When does the well r³/(1 + r)¹⁰ first bind in the s wave? Pointwise and averaged bounds

Take H = −∇² − g v(r) (ħ = 1, mass ½) in the continuum in three dimensions, with v(r) = r³/(1 + r)¹⁰. Bound states with ℓ = 0 appear at g = g₁, g₂, …. Write the radial function at zero energy as f/r, and bound g₁ by iterating from f₀ = 1. Compare the start 1 − 1/(1 + r)³, and the case of v multiplied by 1/(1 + r)².

Bounds are rounded outwards (lower ones down, upper ones up), and Temple's parameter ρ is rounded down. Errors and gaps come from the printed numbers.

Let h = Gf be the bounded solution of −h″ = v f with h(0) = 0. G has a positive kernel and eigenvalues 1/gⱼ, so g₁ lies between the extremes of f/Gf for any positive f (Collatz–Wielandt). Put fₙ₊₁ = Gfₙ and y = 1 + r.

v f₀ = 1/y⁷ − 3/y⁸ + 3/y⁹ − 1/y¹⁰
f₁ = 1/630 − 1/(30y⁵) + 1/(14y⁶) − 3/(56y⁷) + 1/(72y⁸)
f₀/f₁ has its minimum 1/(1/630) = 630 at r = ∞, and diverges at r = 0. Then f₂, f₃ and f₄ are found in the same way, but not written out.

G is symmetric, so aᵢ₊ⱼ = ∫₀^∞ v fᵢ fⱼ dr depends only on i + j, and each aₖ/aₖ₊₁ is a Rayleigh quotient above g₁.
a₀ = 1/6 − 3/7 + 3/8 − 1/9 = 1/504 ≈ 0.001984127
a₁ = 1549/771891120 ≈ 2.006760×10⁻⁶, a₀/a₁ = 1531530/1549 ≈ 988.7218
a₂ ≈ 2.27071103×10⁻⁹, a₁/a₂ ≈ 883.7583
a₃ ≈ 2.60306785×10⁻¹², a₂/a₃ ≈ 872.3211
a₄ ≈ 2.98988331×10⁻¹⁵, a₃/a₄ ≈ 870.6252

Temple's inequality needs a number ρ ≤ g₂. Here Tr G = ∫ r v dr = 1/630 ≈ 0.0015873, so g₁ ≤ a₁/a₂ ≤ 883.8 gives g₂ ≥ 1/(1/630 − 1/883.8) ≥ 2193. With ρ = 2193, g₁ ≥ (ρaₖ₊₁ − aₖ)/(ρaₖ₊₂ − aₖ₊₁) if the numerator is positive, and k = 0 gives about 0.00241670/(2.97291×10⁻⁶). The row for fₙ gives the extremes of fₙ₋₁/fₙ, and then Temple's lower and Rayleigh's upper bound from the unrounded moments up to a₂ₙ, each pair with its relative gap.

iterate | least ratio | greatest | gap/g₁ | Temple | Rayleigh | gap/g₁
f₁ | 630 | none | open | 812 | 884 | 8.3%
f₂ | 817 | 989 | 20% | 869.50 | 870.63 | 0.13%
f₃ | 860 | 884 | 2.8% | 870.278 | 870.3085 | 0.0035%
f₄ | 868.4 | 872.4 | 0.46% | 870.29896 | 870.29978 | 0.000094%

A validated node count gives 870.299528 < g₁ < 870.299529, and g₂ ≈ 5209. Measured from the middle of that interval, the last step divided the least ratio's error by 5.4 and Rayleigh's by 36. Knowing g₂ ≥ 5209 would raise Temple's bound at f₂ to 870.284, and cut its error from 0.092% to 0.0018%.

Starting instead from f₀ = 1 − 1/(1 + r)³:
v f₀ = 1/y⁷ − 3/y⁸ + 3/y⁹ − 2/y¹⁰ + 3/y¹¹ − 3/y¹² + 1/y¹³
f₁ = 37/27720 − 1/(30y⁵) + 1/(14y⁶) − 3/(56y⁷) + 1/(36y⁸) − 1/(30y⁹) + 3/(110y¹⁰) − 1/(132y¹¹)
f₀/f₁ has an interior minimum just above 746 at r ≈ 3.8, and has its maximum, from the slopes, 3/(41/27720) = 83160/41 ≈ 2028.3 at r = 0. Then f₂ is found in the same way, but not written out.
a₀ = 1/6 − 3/7 + 3/8 − 1/3 + 3/5 − 6/11 + 1/4 − 3/13 + 3/14 − 1/15 = 139/120120 ≈ 0.001157176
a₁ ≈ 1.29727605×10⁻⁶, a₀/a₁ ≈ 892.0046
a₂ ≈ 1.48533326×10⁻⁹, a₁/a₂ ≈ 873.3906
So a₁/a₂ gives g₁ ≤ 873.4, an error of 0.36% instead of 1.6%, and f₁/f₂ lies between 842 and 919, a gap of 8.8% instead of 20%.

For v multiplied by 1/(1 + r)², from f₀ = 1:
v f₀ = 1/y⁹ − 3/y¹⁰ + 3/y¹¹ − 1/y¹²
f₁ = 1/2310 − 1/(56y⁷) + 1/(24y⁸) − 1/(30y⁹) + 1/(110y¹⁰)
f₀/f₁ has its minimum 1/(1/2310) = 2310 at r = ∞, and diverges at r = 0. Then f₂ is found in the same way, but not written out.
a₀ = 1/8 − 1/3 + 3/10 − 1/11 = 1/1320 ≈ 0.0007575758
a₁ = 71/328297200 ≈ 2.162675×10⁻⁷, a₀/a₁ = 248710/71 ≈ 3502.958
a₂ ≈ 6.8410498×10⁻¹¹, a₁/a₂ ≈ 3161.320
a₃ ≈ 2.1883194×10⁻¹⁴, a₂/a₃ ≈ 3126.166
a₄ ≈ 7.0109793×10⁻¹⁸, a₃/a₄ ≈ 3121.275
Tr G = 1/2310 ≈ 0.00043290 and g₁ ≤ a₁/a₂ ≤ 3162 allow ρ = 8573. Temple's quotient at f₂ is about (1.19194×10⁻¹⁰)/(3.82219×10⁻¹⁴), so the moments give 3118.4 ≤ g₁ ≤ 3121.28, while f₁/f₂ lies between 2953 and 3503. These gaps are 0.092% and 18% of the node count's g₁ ≈ 3120.